TM gap above band 4 of a rectangular photonic crystal of square rods, with plane group p2mg

Light in the plane of an infinite crystal obeys −∇²E = (2πν)² εE, for the field perpendicular to the plane, where ν is 1 over the vacuum wavelength. The cell is spanned by perpendicular vectors of lengths 1 and 0.8. With centres in fractional coordinates, ε = 9 in squares of side 0.1 (parallel to the axes) centred at (1/4, 0.55) and (3/4, 0.45); ε = 9 in squares of side 0.16 (parallel to the axes) centred at (0, 0) and (1/2, 0); and ε = 1 elsewhere. Bound max ν₄(k) and min ν₅(k) over the Brillouin zone.

Bounds, including that on |k|, are rounded outwards (lower ones down, upper ones up). So are the percentages that bound gap/midgap, which come from the printed bounds on ν.

Wave vectors are listed in the reciprocal basis, so exp(2πi G·r) is periodic for integers G = (h, j), and |G|² = h² + 1.5625j². The squares fill f = 2×0.1²/0.8 ≈ 0.02500 and 2×0.16²/0.8 ≈ 0.06400 of the cell. So ε has mean 1.712 and Fourier coefficients 8 × Σ f F S, where F is the product of sin x/x at x = π × side × each Cartesian component of G, and S is the mean of exp(−2πi G·r) over the centres. These are the first few, with each entry calculated from unrounded values:

G | G² | F | S | coefficient
(1, 0) | 1 | 0.984, 0.958 | 0, 0 | 0
(0, 1) | 1.5625 | 0.974, 0.935 | −0.951, 1 | 0.294
(1, 1) | 2.5625 | 0.959, 0.897 | 0.309, 0 | 0.059
(2, 0) | 4 | 0.935, 0.840 | −1, 1 | 0.243
(2, 1) | 5.5625 | 0.912, 0.786 | 0.951, 1 | 0.576
(0, 2) | 6.25 | 0.900, 0.757 | 0.809, 1 | 0.533
(1, 2) | 7.25 | 0.886, 0.725 | −0.588, 0 | −0.104

Write [g] for a function's matrix in the kept plane waves. Ritz's method, with [ε], gives upper bounds. By Cauchy–Schwarz, multiplication by a positive g is at least the operator that is [1/g]⁻¹ on those waves and 0 on the rest. Apply that to g = c − ε, with a constant c > 9. The omitted waves then decouple and see ε = c. So replacing [ε] by c − [1/g]⁻¹ gives lower bounds, so long as each omitted wave has |k + G|² ≥ cν².

Symmetry and time reversal leave 1/4 of the zone, a quadrilateral with corners Γ = (0, 0), X = (1/2, 0), Y = (0, 1/2) and S = (1/2, 1/2). There |k| ≤ 0.801, so c = (least omitted |G| − 0.801)²/1.25², rounded down, serves up to ν = 1.25. Where a coarse search puts the edges:

waves | next G² | c | ν₄ at Y | ν₅ at Y | time
15 | 6.25 | 1.84 | ≤ 0.876, no lower bound | ≤ 1.084, no lower bound | 4 ms
47 | 18.0625 | 7.61 | ≤ 0.833, no lower bound | ≤ 1.059, no lower bound | 6 ms
133 | 55.0625 | 28 | [0.797, 0.817] | [1.025, 1.041] | 33 ms
353 | 140.5625 | 78.2 | [0.8104, 0.8145] | [1.0360, 1.0389] | 0.3 s

With 353 waves, the symmetry points and corners have:

k | vacuum ν² | ν₄ | ν₅
Γ | 0, 1 (×2), 25/16 (×2) | [0.758, 0.762] | [1.091, 1.096]
X | 1/4 (×2), 29/16 (×4) | [0.775, 0.779] | [1.163, 1.168]
Y | 0.39 (×2), 1.39 (×4) | [0.810, 0.815] | [1.036, 1.039]
S | 0.64 (×4), 2.64 (×4) | [0.641, 0.644] | [1.133, 1.136]

The quadratic form is convex in k. So on a triangle, the top Ritz value in the centre's four lowest states is greatest at a corner, and bounds ν₄ from above. Five triangles give ν₄ ≤ 0.8564:

corners | its ν there
Γ, Y, (1/4, 1/4) | 0.8304, 0.8563, 0.8004
Γ, X, (1/4, 1/4) | 0.8133, 0.8170, 0.7896
(1/4, 1/4), Y, (1/4, 1/2) | 0.7852, 0.8485, 0.7671
(1/4, 1/4), (1/4, 1/2), S | 0.8090, 0.7604, 0.6590
(1/4, 1/4), X, S | 0.7875, 0.8564, 0.6947

For ν₅, take the lower-bound form, replace it by its tangent in k at the centre, and add a large penalty, of rank four, on its own four lowest states there. The least eigenvalue is then at most ν₅², and concave in k, so it's least at a corner. Five triangles give ν₅ ≥ 0.9936:

corners | its ν there
Γ, (0, 1/4), (1/4, 1/4) | 1.0559, 1.0693, 1.0670
Γ, X, S | 1.0154, 1.1214, 0.9936
(0, 1/4), Y, (1/4, 1/4) | 1.0667, 1.0028, 1.0780
(1/4, 1/4), Y, (1/4, 1/2) | 1.0737, 1.0078, 1.0559
(1/4, 1/4), (1/4, 1/2), S | 1.0634, 1.0601, 1.1141

Now bisect the worst cell repeatedly, each half keeping its parent's bound if that is better.

triangles | max ν₄ ≤ | min ν₅ ≥ | gap/midgap ≥ | time
2 + 2 | 0.8684 | 0.9741 | 11.4% | 0.2 s
5 + 5 | 0.8564 | 0.9936 | 14.8% | 0.5 s
20 + 20 | 0.8156 | 1.0357 | 23.7% | 2.2 s
80 + 80 | 0.8145 | 1.0360 | 23.9% | 9.2 s

So 0.8145 < ν < 1.0360 has no TM mode. Conversely ν₄ ≥ 0.8104 at Y and ν₅ ≤ 1.0389 there too, which encloses both edges and limits the ratio to 24.8%. Before rounding, the cutoff's uncertainty in those two levels makes up nearly all of the enclosures' combined width. Those two Ritz states hold 68% and 35% of their electric energy where ε = 9.

TE modes fill this gap: band 4 runs from below 0.748 at S to above 1.167 at X.

With 147 waves and other sizes:

side | max ν₄ | min ν₅
0.07, 0.13 | [0.914, 0.957] | [1.100, 1.117]
0.09, 0.15 | [0.828, 0.859] | [1.048, 1.069]
0.11, 0.17 | [0.754, 0.778] | [0.986, 1.010]
0.13, 0.19 | [0.691, 0.712] | [0.920, 0.946]

Raising ε anywhere lowers every frequency, so 0.859 < ν < 0.986 stays free of TM modes even if each side errs independently by up to 0.01.